Is there a gap in a qutrit chain with the moves 02 ↔ 20 and 12 ↔ 21?

Each site of an infinite chain has the states |0⟩, |1⟩, |2⟩, and H = Σhᵢ, where hᵢ acts on 2 consecutive sites as P₁ + P₂ + (1/2)P₃, with orthogonal projectors on
P₁: |02⟩ − 2|20⟩
P₂: 3|12⟩ − 2|21⟩
P₃: the span of |10⟩, |11⟩
Bound Δ, the infimum of the positive spectrum over all finite defects and domain walls between zero-energy states.

All bounds are rounded outwards (lower ones down, upper ones up). The percentage after “at least” comes from the printed bounds, and is rounded down.

The moves conserve the counts N(1) and N(2). Up to period 3, the repeating patterns on which no term acts are 0 and 2.

Upper bounds. H maps a finite defect in such patterns only to other shapes and positions of it, and any positive level among these is at least Δ (z is the Bloch phase per step, tried at ±1). A search of hundreds of defects for low levels gave these examples:
- …000 2 000… only hops, in steps of 1. On it 5H = 5 − 2z − 2z⁻¹. At z = 1 this is 1/5.
- …222 1 222… only hops, in steps of 1. On it 13H = 13 − 6z − 6z⁻¹. At z = 1 this is 1/13.

On 3 sites, h₁+h₂ splits the strings on which it acts into connected classes:
002 020 200 (and 1 more with this spectrum): [[1,−2,0], [−2,5,−2], [0,−2,4]]/5, eigenvalues 0, 3/5, 7/5
010 (and 3 more with this spectrum): 1/2
012 021 201: [[45,−30,0], [−30,33,−26], [0,−26,52]]/65, characteristic polynomial x(65x² − 130x + 61), eigenvalues 0, (65 − 2√65)/65, (65 + 2√65)/65
102 120 210: [[91,−52,0], [−52,194,−60], [0,−60,105]]/130, characteristic polynomial 260x³ − 780x² + 635x − 147, eigenvalues 0.409, 0.752, 1.84
110 (and 1 more with this spectrum): 1
112 121 211: [[31,−12,0], [−12,26,−12], [0,−12,21]]/26, characteristic polynomial (x − 1)(676x² − 1352x + 363), eigenvalues (26 − √313)/26, 1, (26 + √313)/26
122 212 221: [[9,−6,0], [−6,13,−6], [0,−6,4]]/13, eigenvalues 0, 7/13, 19/13

Lower bounds. Let εₘ be the least nonzero level of m consecutive terms with open ends. Terms more than 1 apart commute, so their products are ≥ 0, and ‖h‖ ≤ 1. Squaring the block and adding its translates, as Knabe did, then gives Δ ≥ (mεₘ − 1)/(m − 1), which no length below makes positive. Gosset and Mozgunov's weights j(m + 1 − j) on the terms give (ε₇ − 1/12) at m = 7. A semidefinite program also finds a γ for which H² − γH splits into positive m-term pieces and positive distant products, so Δ ≥ γ.
m | largest matrix | εₘ ≥ | in the class of | Gosset–Mozgunov | unknowns in the program | γ | seconds
2 | 3 | 0.3195 | 112 | none | 4 | 0.0769230 | 0.04
3 | 6 | 0.2351 | 1122 | none | – | not run | 0.02
4 | 10 | 0.1886 | 11222 | none | – | not run | 0.04
5 | 20 | 0.1601 | 112222 | 0.0188 | – | not run | 0.09
6 | 35 | 0.1413 | 1122222 | 0.0354 | – | not run | 0.1
7 | 70 | 0.1283 | 11222222 | 0.0449 | – | not run | 0.3

A short certificate, checked exactly, is M = {h₁,h₂} + ΣᵢΣ_P aᵢ(P) g(P) Pᵢ ≥ 0, where h = Σg(P) P:
projector | g | a₁, a₂ | g − Σa
P₁ | 1 | 1/2, 11/26 | 1/13
P₂ | 1 | 6/13, 6/13 | 1/13
P₃ | 1/2 | 0, 11/26 | 1/13
The anticommutators have total weight 1 at distance 1, as in H², and farther terms commute and have products ≥ 0. So the translates of M add up to at most H² − (1/13)H, and Δ ≥ 1/13. On each class of connected states on which a term acts, M is
002 020 200 (and 1 more with this spectrum): [[55,−162,104], [−162,493,−338], [104,−338,260]]/650, characteristic polynomial x(32500x² − 40400x + 1407), eigenvalues 0, 0.0359, 1.21
010 (and 1 more with this spectrum): 11/52
012 021 201: [[540,−516,312], [−516,617,−546], [312,−546,676]]/1690, characteristic polynomial x(8450x² − 9165x + 1342), eigenvalues 0, 0.175, 0.910
100 (and 1 more with this spectrum): 0
102 120 210: [[962,−2184,624], [−2184,5968,−2748], [624,−2748,2235]]/3380, eigenvalues 0.00255, 0.308, 2.40
110 (and 1 more with this spectrum): 37/52
112 121 211: [[684,−516,144], [−516,600,−396], [144,−396,447]]/676, eigenvalues 0.0100, 0.590, 1.96
122 212 221: [[54,−90,36], [−90,150,−60], [36,−60,24]]/169, eigenvalues 0 (×2), 228/169

The certificate meets the last defect's level, so Δ = 1/13 exactly. The level ε₇ exceeds Δ by at least 66%.